Thermal correlation of the spin-½ XY model on the square lattice with two types of bond at T = 10

The infinite square lattice has sites A and B in each cell (x,y). With a bare letter meaning cell 0, the bonds of type 1 are the translates of A–A(0,1), A–B and B–B(0,1); those of type 2 are the translates of A–B(−1,0). Each site has Pauli matrices X, Y, Z, and H is the sum of −XᵢXⱼ − YᵢYⱼ over bonds of type 1 and (1/2) XᵢXⱼ + (1/2) YᵢYⱼ over bonds of type 2. Bound ⟨X₁X₂⟩, where spin 1 is on A and spin 2 is on A(0,1), in any equilibrium state at temperature T = 10 that has all of H's symmetries.

Bounds are rounded outwards (lower ones down, upper ones up), unless marked "about". Gaps come from the printed numbers.

In equilibrium no local operator a can lower the free energy, which gives the energy–entropy balance ⟨a†[H,a]⟩/T ≥ ⟨a†a⟩ ln(⟨a†a⟩/⟨aa†⟩). The right side is convex, and so at least its tangent (1 + t)⟨a†a⟩ − c⟨aa†⟩ whenever c ≥ eᵗ.

Number the nearby sites 3 = A(0,−1), 4 = B, 5 = B(−1,0), 6 = A(0,2), 7 = B(0,1), 8 = B(−1,1). Then [H, X₁] = 2iZ₁Y₂ + 2iZ₁Y₃ + 2iZ₁Y₄ − iZ₁Y₅ and [H, Z₁] = 2iY₁X₂ + 2iY₁X₃ − 2iX₁Y₂ − 2iX₁Y₃ + 2iY₁X₄ − 2iX₁Y₄ − iY₁X₅ + iX₁Y₅, and so on. Symmetry, with complex conjugation, reduces the averages needed below to m₁ = ⟨X₁X₂⟩, m₂ = ⟨Z₁Z₂⟩, m₃ = ⟨X₁X₄⟩, m₄ = ⟨X₁X₅⟩, m₅ = ⟨X₂X₃⟩, m₆ = ⟨X₂X₄⟩ and m₇ = ⟨X₂X₅⟩. Each inequality is scaled to whole numbers.

For a lower bound:
a = X₂ + X₁ − iY₁Z₂ − iZ₁Y₂ has ⟨a†a⟩ = 4 + 4m₂, ⟨aa†⟩ = 4 + 8m₁ − 4m₂ and ⟨a†[H,a]⟩ = −8 + 16m₁ − 8m₂ + 16m₃ − 8m₄, and with t = 1/4, c = 9/7 gives −23 + 416m₁ − 383m₂ + 56m₃ − 28m₄ ≥ 0.
a = Z₂ − iX₁Y₂ + iY₁X₂ − Z₁ has ⟨a†a⟩ = 4 − 8m₁ − 4m₂, ⟨aa†⟩ = 4 + 8m₁ − 4m₂ and ⟨a†[H,a]⟩ = −16 + 48m₁ + 16m₂ + 16m₃ − 8m₄ − 16m₅ − 16m₆ + 8m₇, and with t = 1/2, c = 5/3 gives −7 + 226m₁ + 7m₂ + 12m₃ − 6m₄ − 12m₅ − 12m₆ + 6m₇ ≥ 0.
The positive operator (1 − X₂X₅)(1 + X₁X₅) gives 1 − m₁ + m₄ − m₇ ≥ 0.
The positive operator (1 + X₂X₄)(1 − X₁X₄) gives 1 − m₁ − m₃ + m₆ ≥ 0.
Added with weights 1, 41, 244, 487, these make 421 + 8951m₁ − 96m₂ + 61m₃ − 30m₄ − 492m₅ − 5m₆ + 2m₇ ≥ 0. As no m exceeds 1 in size, m₁ ≥ −1107/8951, about −0.124.

For an upper bound:
a = X₂ + X₁ + iY₁Z₂ + iZ₁Y₂ has ⟨a†a⟩ = 4 + 8m₁ − 4m₂, ⟨aa†⟩ = 4 + 4m₂ and ⟨a†[H,a]⟩ = 8 + 32m₁ − 8m₂ + 16m₃ − 8m₄ + 16m₅ + 16m₆ − 8m₇, and with t = 1, c = 11/4 gives 19 − 64m₁ + 91m₂ + 8m₃ − 4m₄ + 8m₅ + 8m₆ − 4m₇ ≥ 0.
a = Z₂ + iX₁Y₂ − iY₁X₂ − Z₁ has ⟨a†a⟩ = 4 + 8m₁ − 4m₂, ⟨aa†⟩ = 4 − 8m₁ − 4m₂ and ⟨a†[H,a]⟩ = 16 + 48m₁ − 16m₂ + 16m₃ − 8m₄ + 16m₅ + 16m₆ − 8m₇, and with t = 1, c = 11/4 gives 23 − 166m₁ − 23m₂ + 8m₃ − 4m₄ + 8m₅ + 8m₆ − 4m₇ ≥ 0.
The positive operator (1 − X₂X₄)(1 − X₁X₄) gives 1 + m₁ − m₃ − m₆ ≥ 0.
Added with weights 1, 4, 36, these make 147 − 692m₁ − m₂ + 4m₃ − 20m₄ + 40m₅ + 4m₆ − 20m₇ ≥ 0. As no m exceeds 1 in size, m₁ ≤ 59/173, about 0.341.

Imposing this for every a on k connected sites, at 12 equally spaced t up to ±0.55, with stationarity and positive density matrices on k + 1 sites, is a semidefinite program. Gaps are relative to a 14-site cluster's uncertified 0.099.
k | shapes of k sites | unknown averages | m₁ ≥ | m₁ ≤ | gap | time
1 | 1 | 6 | −0.752 | 1.000 | 1770% | 0.1 s
2 | 3 | 14 | 0.050 | 0.163 | 114% | 0.3 s
3 | 4 | 169 | 0.070 | 0.136 | 67% | 3 s

At k = 3, the range is [−0.708, 0.708] without the balance inequalities, [0.067, 0.287] with only the negative t, [0.061, 0.137] with only the positive t, and [0.070, 0.140] with four t up to ±0.45. Leaving out stationarity changes neither end by as much as 0.001. At other temperatures, with the t spaced to suit, it is [0.023, 0.027] at T = 40, [0.043, 0.058] at T = 20, [0.085, 0.370] at T = 5 and [0.044, 0.673] at T = 5/2.